The anatomy of a DQG certificate for BeAlH₂, (7e, 10o)

The model geometry is planar C2v, with these bond lengths in Å: Be–Al 2.40; each Al–H 1.60. Angle: H1–Al–H2 116°. H is the Coulomb Hamiltonian of 7 electrons in the 10 natural orbitals of a ²A₁ CASSCF/cc-pVDZ solution, with 6 inner orbitals (4 a₁, 1 b₁, 1 b₂) kept full. This finite model is defined by its integrals in double precision, and its lower bounds say nothing about the continuum.

Orbitals (C2v labels; main atomic weights):
1 (a₁): σ(Al–H); H 1s 51%, Al 3s 40%
2 (b₂): σ(Al–H); H 1s 61%, Al 3p 38%
3 (a₁): σ(Be–Al); Al 3p 38%, Be 2s 38%
4 (a₁): on Be; Be 2s 49%, Be 2p 35%
5 (b₁): π(Be–Al); Be 2p 60%, Al 3p 26%, non-valence 14%
6 (b₂): σ*(Al–H); Al 3p 44%, H 1s 26%
7 (a₁): σ*(Be–Al, Al–H); H 1s 39%, Al 3s 37%
8 (a₁): σ*(Be–Al); Be 2p 45%, Al 3p 35%
9 (b₂): σ*(Al–H); Be 2p 40%, Al 3p 14%, non-valence 34%
10 (b₁): π*(Be–Al); Be 2p 39%, Al 3p 32%, non-valence 29%

The determinant Φ with occupations |2221000000⟩ and unpaired spins up lies at −257.6337 hartree. E is H's lowest doublet eigenvalue, in millihartree (mEh) from there, and −E will be called the correlation energy. Which spin and symmetry blocks of the D, Q and G conditions carry the lower bound, and which squares hold its slack?

Energy bounds are rounded outwards (lower ones down, upper ones up). The gaps and percentages that follow come from the printed numbers, except the channels' shares in Φ and Ψ, which are rounded to add up to 100%.

⟨H⟩ is linear in the one- and two-electron density matrices (the moments), so its minimum under conditions that every state obeys is a lower bound, here certified in interval arithmetic. The minimizing moments are called the optimum. With annihilators a, occupations n = a†a and their total N, ⟨B†B⟩ ≥ 0 for any linear combination B of monomials aa (D), a†a† (Q) or a†a (G). For aaa (T1) or a†aa (T2), the three-electron terms cancel in ⟨B†B + BB†⟩ ≥ 0. T2′ is ⟨B†B + CC†⟩ ≥ 0, where C is of type a†aa and B adds single annihilators to it. The moments are averaged over the doublet (Φ's and Ψ's below, too), and obey the sum rules ⟨S²⟩ = 3/4 and ⟨X(N − 7)⟩ = 0 for X = 1 or a†a. So the 7 electrons form 15/2 singlet and 27/2 triplet pairs, and the 13 holes 24 and 54. The singlet operators are P(p,q) = (a_p↑a_q↓ + a_q↑a_p↓)/√2, P(p,p) = a_p↑a_p↓ and C(p,q) = (a†_p↑a_q↑ + a†_p↓a_q↓)/√2, and the triplets are represented by R(p,q) = a_p↑a_q↑ and M(p,q) = a†_p↑a_q↓. Each condition thus splits into a singlet and a triplet channel, which are matrices with a row for each operator.

Full CI (3,556 ²A₁ functions) gives a state Ψ with the leading weights |2221000000⟩ 0.929, |2201200000⟩ 0.017, |2201020000⟩ 0.0079, |2210100001⟩ 0.0072, |1121011000⟩ 0.0046, |2021002000⟩ 0.0041 and occupations 1.980, 1.972, 1.916, 0.991, 0.044, 0.031, 0.030, 0.013, 0.011, 0.011. Ψ proves E ≤ −60.656 and is numerically exact, so a lower bound's gap to that is its own slack. DQG gives E ≥ −74.33 in 0.8 s, a gap of 13.674 mEh, or 23% of the correlation energy.

The multipliers found write H − L = Σ w B†B, with L the bound and w ≥ 0 in mEh, up to the sum rules and the spin average. So in Φ the squares add up to −L = 74.33 mEh. These are the largest, with the leading terms of each normalized B (all such details are uncertified).
block | terms of B that annihilate Φ | its other terms | w | ⟨B†B⟩ in Φ | product
G singlet B₁ | 0.78 C(3,5) + 0.49 C(4,10) − 0.20 C(1,10) + … | 0.16 C(5,3) + 0.09 C(10,4) − 0.04 C(10,1) + … | 258 | 0.031 | 8.00
D singlet A₁ | 0.49 P(10,10) + 0.45 P(5,5) + 0.38 P(8,8) + … | 0.17 P(3,3) − 0.03 P(1,3) − 0.03 P(1,4) + 0.03 P(1,1) + … | 235 | 0.031 | 7.29
G singlet A₁ | 0.57 C(2,9) + 0.46 C(1,7) + 0.40 C(2,6) + … | −0.17 C(4,4) + 0.12 C(3,3) + 0.08 C(7,1) − 0.05 C(2,2) + 0.05 C(6,2) + … | 388 | 0.013 | 5.04
G triplet A₁ | 0.60 M(2,9) + 0.47 M(1,7) + 0.37 M(2,6) + … | −0.06 M(7,1) − 0.06 M(6,2) − 0.04 M(9,2) + 0.03 M(8,3) + 0.03 M(8,1) + … | 461 | 0.011 | 5.07
That is 34% of the sum.

In Ψ they add up to the gap, and the bound would be exact if every B annihilated Ψ. These are the largest there.
block | terms of B that annihilate Φ | its other terms | w | ⟨B†B⟩ in Ψ | product
G singlet A₁ | 0.35 C(6,9) − 0.30 C(5,5) − 0.30 C(7,8) + … | −0.35 C(4,4) − 0.29 C(3,3) + 0.24 C(1,1) + 0.23 C(2,2) + … | 866 | 0.0012 | 1.04
G triplet A₁ | 0.60 M(3,3) + 0.48 M(1,1) + 0.28 M(7,8) + … | −0.03 M(4,3) + 0.02 M(4,4) + 0.01 M(7,1) + 0.01 M(6,2) − 0.01 M(4,1) + … | 154 | 0.0045 | 0.693
G singlet A₁ | 0.41 C(2,9) − 0.36 C(1,8) − 0.36 C(3,4) + … | 0.35 C(4,4) − 0.23 C(3,3) + … | 251 | 0.0027 | 0.678
G singlet B₂ | 0.48 C(1,2) + 0.42 C(7,9) − 0.40 C(2,7) + … | −0.05 C(6,3) − 0.05 C(7,2) + 0.02 C(8,2) − 0.02 C(6,4) − 0.02 C(6,1) + … | 540 | 0.0012 | 0.648
That is 22% of the sum.

Each channel's share of those two sums, over all its squares before rounding, and the bound without it:
channel | rows | in Φ | in Ψ | E ≥ without it | factor on the gap
D singlet | 55 | 26% | 15% | −94.4 | ×2.47
D triplet | 45 | < 1% | 7% | −76.63 | ×1.17
Q singlet | 55 | 15% | 7% | −76.70 | ×1.17
Q triplet | 45 | < 1% | < 1% | −74.33 | ×1.00
G singlet | 100 | 37% | 46% | −259.9 | ×14.6
G triplet | 100 | 22% | 25% | −83.8 | ×1.69

Without the G singlet, the optimum violates G, for example on orbitals 1, 2 [σ(Al–H)], 3 [σ(Be–Al)] and 6 [σ*(Al–H)]. Take B₁ = a†₂↑a₃↑ and B₂ = a†₁↑a₆↑.
rounded mean of | Ψ | optimum
B₁†B₁ = (1−n₂↑)n₃↑ = n₃↑ − n₂↑n₃↑ | 0.013 | 0.093
B₂†B₂ = (1−n₁↑)n₆↑ = n₆↑ − n₁↑n₆↑ | 0.002 | 0.063
B₁†B₂ = a†₃↑a₂↑a†₁↑a₆↑ = −a†₁↑a†₃↑a₆↑a₂↑ | 0.000 | −0.130
In the last column the cross term's size exceeds the Cauchy–Schwarz limit √(0.093×0.063) = 0.077. For B = B₁ + B₂, ⟨B†B⟩ = 0.093 + 0.063 − 2×0.130 = −0.104, against 0.015 in Ψ.

Without the D singlet, the optimum violates D, for example on orbital 4 [on Be]. For B = a₄↓a₄↑, B†B = n₄↑n₄↓ has the mean 0.001 in Ψ, but −0.045 in that optimum.

Without the G triplet, the optimum violates G, for example on orbital 3 [σ(Be–Al)]. For B = a†₃↑a₃↓, B†B = (1−n₃↑)n₃↓ = n₃↓ − n₃↑n₃↓ has the mean 0.008 in Ψ, but −0.024 in that optimum.

Without the Q singlet, the optimum violates Q, for example on orbitals 3 [σ(Be–Al)] and 4 [on Be]. Take B₁ = a†₃↑a†₃↓ and B₂ = a†₄↑a†₄↓.
rounded mean of | Ψ | optimum
B₁†B₁ = (1−n₃↑)(1−n₃↓) = 1 − n₃↑ − n₃↓ + n₃↑n₃↓ | 0.034 | 0.041
B₂†B₂ = (1−n₄↑)(1−n₄↓) = 1 − n₄↑ − n₄↓ + n₄↑n₄↓ | 0.010 | 0.023
B₁†B₂ = a₃↓a₃↑a†₄↑a†₄↓ = a†₄↑a†₄↓a₃↓a₃↑ | 0.000 | −0.059
In the last column the cross term's size exceeds the Cauchy–Schwarz limit √(0.041×0.023) = 0.031. For B = B₁ + B₂, ⟨B†B⟩ = 0.041 + 0.023 − 2×0.059 = −0.054, against 0.044 in Ψ.

Without the D triplet, the optimum violates D, for example on orbitals 4 [on Be] and 10 [π*(Be–Al)]. For B = a₁₀↑a₄↑, B†B = n₄↑n₁₀↑ has the rounded mean 0.000 in Ψ, but −0.002 in that optimum.

Dropping a single symmetry block of G gives these lower bounds, and factors on the gap.
symmetry | rows | singlet | triplet
A₁ | 38 | −233.8 (×12.7) | −81.6 (×1.53)
A₂ | 12 | −74.44 (×1.01) | −74.33 (×1.00)
B₁ | 20 | −85.2 (×1.79) | −74.47 (×1.01)
B₂ | 30 | −85.6 (×1.82) | −76.20 (×1.14)

Adding three-index channels to DQG, one at a time:
added | rows | E ≥ | gap closed | seconds
T1 doublet | 330 | −69.74 | 34% | 1.6
T1 quartet | 120 | −73.74 | 4.3% | 1.1
T2′ doublet | 1010 | −61.068 | 97% | 8.6
T2′ quartet | 450 | −68.06 | 46% | 1.6
all four | 1910 | −61.065 | 97% | 13